Critical couplings of the well e^(−r) − e^(−6r), from Birman–Schwinger traces

In the continuum in three dimensions, H = −∇² − g v(r) (ħ = 1, mass ½), with v(r) = e^(−r) − e^(−6r). Bound states with ℓ = 0 appear at couplings g₁ < g₂ < …. Bound the first two from the sums Tₙ = Σⱼ gⱼ⁻ⁿ, then repeat for v multiplied by e^(−r) and for v multiplied by r.

Bounds are rounded outwards (lower ones down, upper ones up). Percentages come from the printed numbers.

At zero energy the reduced radial function obeys f″ = −g v f. Starting from f(∞) = 1, it is regular when the Jost function D(g) = f(0) vanishes. In f = Σ(−g)ⁿfₙ, with f₀ = 1, each fₙ₊₁ is v fₙ integrated twice from infinity. With D = Σ(−g)ⁿdₙ:

v f₀ = e^(−r) − e^(−6r)
f₁ = e^(−r) − e^(−6r)/36
d₁ = 1 − 1/36 = 35/36 ≈ 0.9722222
v f₁ = e^(−2r) − 37e^(−7r)/36 + e^(−12r)/36
f₂ = e^(−2r)/4 − 37e^(−7r)/1764 + e^(−12r)/5184
d₂ = 1/4 − 37/1764 + 1/5184 = 58225/254016 ≈ 0.2292178
v f₂ = e^(−3r)/4 − 239e^(−8r)/882 + 5377e^(−13r)/254016 − e^(−18r)/5184
f₃ = e^(−3r)/36 − 239e^(−8r)/56448 + 5377e^(−13r)/42928704 − e^(−18r)/1679616
d₃ = 1/36 − 239/56448 + 5377/42928704 − 1/1679616 ≈ 0.02366845
d₄ ≈ 0.001362798, d₅ ≈ 0.00004993067

Decimals are shown rounded, and later steps use unrounded values. D is the determinant Π(1 − g/gⱼ) of a positive kernel, so T₁ = d₁, T₂ = d₁T₁ − 2d₂, and so on by Newton's identities:

T₂ = 1225/1296 − 58225/127008 = 61825/127008 ≈ 0.4867804
T₃ = 309125/653184 − 291125/1306368 + 47028875/662328576 ≈ 0.3214134
T₄ ≈ 0.3124852 − 0.1115787 + 0.02301099 − 0.005451190 ≈ 0.2184663
T₅ ≈ 0.1491701

Positivity means Tₙ^(−1/n) < g₁ < Tₙ₋₁/Tₙ. By Bonferroni's inequalities, the first zero of D cut off at order n is a lower bound for odd n and an upper one for even n. A validated node count gives 1.4631276 < g₁ < 1.4631277, and brackets give each printed bound's relative error, from the middle of that interval.

n | Tₙ^(−1/n) | Tₙ₋₁/Tₙ | zero at order n
1 | 1.02 (30%) | none | 1.02 (30%)
2 | 1.433 (2.1%) | 2.00 (37%) | 1.76 (20%)
3 | 1.4598 (0.23%) | 1.515 (3.5%) | 1.450 (0.90%)
4 | 1.46269 (0.030%) | 1.4713 (0.56%) | 1.46387 (0.051%)
5 | 1.463065 (0.0043%) | 1.4646 (0.10%) | 1.463100 (0.0019%)

Four traces also define a 2×2 Ritz problem, (T₁ − gT₂)(T₃ − gT₄) = (T₂ − gT₃)², or g² − 18.41016g + 24.85734 = 0. Its roots G₁ ≈ 1.467112 and G₂ ≈ 16.943 give g₁ ≤ 1.4672, 2.0 times closer than T₃/T₄, and g₂ ≤ 16.95. Taking G₂⁻⁴ ≈ 0.0000121 out of T₄ raises that trace's bound from 1.462695 to g₁ ≥ 1.462715, which removes 4.6% of its error. Taking G₁⁻² ≈ 0.46459 out of T₂ gives g₂ ≥ 6.71, which is 16% below the node count's g₂ ≈ 7.9437.

For v multiplied by e^(−r):
v f₀ = e^(−2r) − e^(−7r)
f₁ = e^(−2r)/4 − e^(−7r)/49
d₁ = 1/4 − 1/49 = 45/196 ≈ 0.2295918
v f₁ = e^(−4r)/4 − 53e^(−9r)/196 + e^(−14r)/49
f₂ = e^(−4r)/64 − 53e^(−9r)/15876 + e^(−14r)/9604
d₂ = 1/64 − 53/15876 + 1/9604 = 154225/12446784 ≈ 0.01239075
v f₂ = e^(−6r)/64 − 4817e^(−11r)/254016 + 1339e^(−16r)/388962 − e^(−21r)/9604
f₃ = e^(−6r)/2304 − 4817e^(−11r)/30735936 + 1339e^(−16r)/99574272 − e^(−21r)/4235364
d₃ = 1/2304 − 4817/30735936 + 1339/99574272 − 1/4235364 ≈ 0.0002905168
d₄ ≈ 3.785771×10⁻⁶
T₂ = 2025/38416 − 154225/6223392 = 173825/6223392 ≈ 0.02793091
T₃ = 869125/135531648 − 771125/271063296 + 6352375/7288590848 ≈ 0.004439444
T₄ ≈ 0.0010192601 − 0.0003460849 + 0.0000667003 − 0.0000151431 ≈ 0.0007247324
Then g² − 79.42532g + 447.9907 = 0, so 6.0948 ≤ g₁ ≤ 6.111 and, from T₂, 29.5 ≤ g₂ ≤ 73.4.

For v multiplied by r:
v f₀ = r e^(−r) − r e^(−6r)
f₁ = (2 + r)e^(−r) − (1/108 + r/36)e^(−6r)
d₁ = 2 − 1/108 = 215/108 ≈ 1.990741
v f₁ = (2r + r²)e^(−2r) − (217r/108 + 37r²/36)e^(−7r) + (r/108 + r²/36)e^(−12r)
f₂ = (7/8 + r + r²/4)e^(−2r) − (926/64827 + 1963r/37044 + 37r²/1764)e^(−7r) + (7/373248 + r/7776 + r²/5184)e^(−12r)
d₂ = 7/8 − 926/64827 + 7/373248 ≈ 0.8607346
d₃ ≈ 0.1583911, d₄ ≈ 0.01605077
T₂ = 46225/11664 − 771363175/448084224 ≈ 2.241580
T₃ ≈ 4.462404 − 1.713499 + 0.4751732 ≈ 3.224078
T₄ ≈ 6.418302 − 1.929405 + 0.3153156 − 0.06420309 ≈ 4.740010
Then g² − 9.586740g + 6.047838 = 0, so 0.677733 ≤ g₁ ≤ 0.6790 and, from T₂, 3.72 ≤ g₂ ≤ 8.91.

In these two cases node counts give g₁ ≈ 6.0962 and 0.677831, and g₂ ≈ 34.744 and 4.3360, so g₂/g₁ goes from 5.43 to 5.70 and 6.40. Bargmann's 1/T₁ now falls short of g₁ by 29% and 26%, and T₂^(−1/2) by 1.8% and 1.5%.